Bounds on ground-state correlations in the extended Hubbard model on a branched chain with four sites per cell at n = 7/8

Spin-½ electrons move on an infinite one-dimensional lattice with sites A, B, C and D in each cell. Each cell's bonds, with the far end's cell offset in brackets, are of three types:
  α: A–C
  β: B–D
  γ: C–D, B–C(1)
Coordination numbers are 1 for A, 2 for B and D, and 3 for C.

  H = Σ_bonds [−t T_ij + V n_i n_j] + Σ_sites U d_i,

with T_ij = Σ_σ (c†_iσ c_jσ + h.c.), n_i = n_i↑ + n_i↓ and d_i = n_i↑ n_i↓. Here t = 1, V = 1 and U = 8. There are n = 7/8 electrons per site, or 7/2 per cell, and e is the ground-state energy per site. What can be proved about ⟨d(A0)⟩ and ⟨n(B0) n(D0)⟩ and about other local means, in any ground state averaged over the translations and point symmetries of H? Sites are named by position, so B1 is site B of cell 1.

Bounds and proved ranges are rounded outwards (lower ends down, upper ends up). Percentages and ratios come from the printed numbers.

Averaging also over spin rotations changes none of the means bounded here. The state's expectation values (moments) have the given density, and obey four more kinds of constraint. Minimizing and maximizing a mean over all symmetric moments that do so is a semidefinite program, whose dual certifies the range.

Positivity: ⟨O†O⟩ ≥ 0 for every O on one bond, and for all linear combinations of the following. Operators are taken from windows: those of radius 0 to 2, counted in bonds, around the sites B0 C1 hold 2, 5 and 7 sites. The largest supplies c_i; b_i. That of radius 1 supplies S_i; {n_i, n_i²}; c_i c_i; c†_i c_j; c_i c_j; ñ_i c_j; S_i c_j; c†_i c_j c_j; S_i S_j; S_i c_l; ñ_i c_l. Here a pair i, j is a bond; l is two bonds from i; ñ_i = n_i − 1; b_iσ = (2n_i,−σ − 1)c_iσ; S is the spin. Adjoints and all spin components are included. Positivity is also imposed for all O on the sites A0 C0 D0, B0 C1 D1 and B0 C0 D0. These involve 707 moments and give e ≥ 0.1072.

Energy: a ground state lies below every trial state. Uncorrelated sites, filled at random so as to minimize just the on-site terms, have energy 49/64. A Hartree–Fock state in a doubled cell (local spins up to 0.48, a net spin of 0.06 per site, densities that differ by up to 0.57 on equivalent sites) gives e ≤ 0.2795. Matrix-product states of bond dimension 16, 40 and 100 give e ≤ 0.1641, 0.1620 and 0.1616. So the moments' energy is held below 0.1616.

Stationarity: ⟨[H, O]⟩ = 0 for every number-conserving O. A search among O of low degree gave 24 independent equations with no new moments, raising the bound to 0.1088. Examples follow. We write X_ij = Σ_σ (c†_iσ c_jσ + h.c.) n_i,−σ.
O = Σ_σ c†_iσ c_jσ − h.c., with i = C0, j = A0, gives after merging equivalent terms
  −2⟨n(A0)⟩ + 2⟨n(C0)⟩ − 7⟨X(A0,C0)⟩ + 7⟨X(C0,A0)⟩ − 2⟨T(A0,D0)⟩ + 2⟨n(D0) T(A0,C0)⟩ = 0.
From the best trial state's unrounded means these terms are about −1.96, 1.45, −2.14, 1.58, −0.18 and 1.25, which cancel to two decimals. Without stationarity, the moments found at the lowest and highest ⟨d(A0)⟩ make it 1.68 and −2.28.
O = Σ_σ c†_iσ c_jσ − h.c., with i = D1, j = C1, gives after merging equivalent terms
  2⟨n(B1)⟩ − 2⟨n(C1)⟩ + ⟨T(A1,D1)⟩ − ⟨T(B1,C1)⟩ − 7⟨X(C1,D1)⟩ + 7⟨X(D1,C1)⟩ + ⟨T(B0,D1)⟩ − ⟨n(A1) T(C1,D1)⟩ + ⟨n(B1) T(C1,D1)⟩ − ⟨n(B0) T(C1,D1)⟩ = 0.
From the best trial state's unrounded means these terms are about 1.795, −1.445, 0.089, −0.225, −1.153, 1.625, 0.032, −0.671, 0.585 and −0.632, which cancel to three decimals. Without stationarity, the moments found at the lowest and highest ⟨d(A0)⟩ make it 0.02 and −0.03.

Stability: the state is a ground state of H − μN for some chemical potential μ, so ⟨O†[H − μN, O]⟩ ≥ 0. This is imposed for linear combinations of one-site operators from the window of radius 1. Since μ is unknown, they have to conserve N. For Hermitian O it is the sum rule ⟨[O, [H, O]]⟩ ≥ 0:
  O = d(A0) gives ⟨X(A0,C0)⟩ ≥ 0;
  O = n(A0) gives ⟨T(A0,C0)⟩ ≥ 0.

The table has the proved ranges as constraints are added, and then as some are weakened again.
constraints | ⟨d(A0)⟩ | ⟨n(B0) n(D0)⟩ | seconds
single bonds and energy | 0.000 to 0.462 | 0.098 to 1.258 | 0.1
positivity and energy | 0.000 to 0.118 | 0.517 to 0.923 | 3
+ stationarity | 0.001 to 0.065 | 0.599 to 0.838 | 3
+ stability | 0.001 to 0.065 | 0.599 to 0.838 | 3
all four, with the mean-field ceiling 0.2795 | 0.000 to 0.144 | 0.480 to 0.948 | 3
no energy ceiling | 0.000 to 0.887 | 0.000 to 2.624 | 2
no energy ceiling and no stability | 0.000 to 0.985 | 0.000 to 3.331 | 2
For ⟨d(A0)⟩, stationarity narrows the range by 46%. With no ceiling it is 14 times as wide, and there stability cuts 10% of the range. For ⟨n(B0) n(D0)⟩, stationarity narrows the range by 41%. With no ceiling it is 11 times as wide, and there stability cuts 21% of the range.

With all constraints, the proved ranges are these, beside uncertified values.
mean | bonds apart | proved range | best trial state | mean field
⟨n(C0)⟩ | 0 | 0.637 to 0.841 | 0.723 | 0.665
⟨n(A0)⟩ | 0 | 0.908 to 1.033 | 0.982 | 0.982
⟨n(B0)⟩ | 0 | 0.828 to 0.947 | 0.898 | 0.927
⟨d(A0)⟩ | 0 | 0.001 to 0.065 | 0.026 | 0.019
⟨d(B0)⟩ | 0 | 0.024 to 0.068 | 0.042 | 0.035
⟨d(C0)⟩ | 0 | 0.015 to 0.060 | 0.029 | 0.030
⟨T(B0,D0)⟩ | 1 | 0.591 to 1.137 | 0.967 | 0.593
⟨T(B0,C1)⟩ | 1 | 0.525 to 0.975 | 0.690 | 0.613
⟨T(A0,C0)⟩ | 1 | 0.197 to 0.919 | 0.702 | 0.569
⟨S(B0)·S(D0)⟩ | 1 | −0.577 to −0.036 | −0.441 | −0.211
⟨S(A0)·S(C0)⟩ | 1 | −0.494 to 0.117 | −0.299 | −0.159
⟨S(B0)·S(C1)⟩ | 1 | −0.315 to 0.022 | −0.146 | −0.103
⟨n(B0) n(D0)⟩ | 1 | 0.599 to 0.838 | 0.738 | 0.808
⟨n(B0) n(C1)⟩ | 1 | 0.517 to 0.654 | 0.592 | 0.562
⟨n(A0) n(C0)⟩ | 1 | 0.572 to 0.805 | 0.668 | 0.613
⟨n(B0) n(D1)⟩ | 2 | 0.636 to 0.915 | 0.800 | 0.850

The sign of the spin correlation is antiferromagnetic for ⟨S(B0)·S(D0)⟩, and left open for ⟨S(A0)·S(C0)⟩ and ⟨S(B0)·S(C1)⟩. The ranges prove, for instance, ⟨n(A0)⟩ > ⟨n(C0)⟩. They exclude none of the mean-field values. The energy itself is known to 8.7% of the 0.6040 gained over the uncorrelated sites: 0.1088 ≤ e ≤ 0.1616.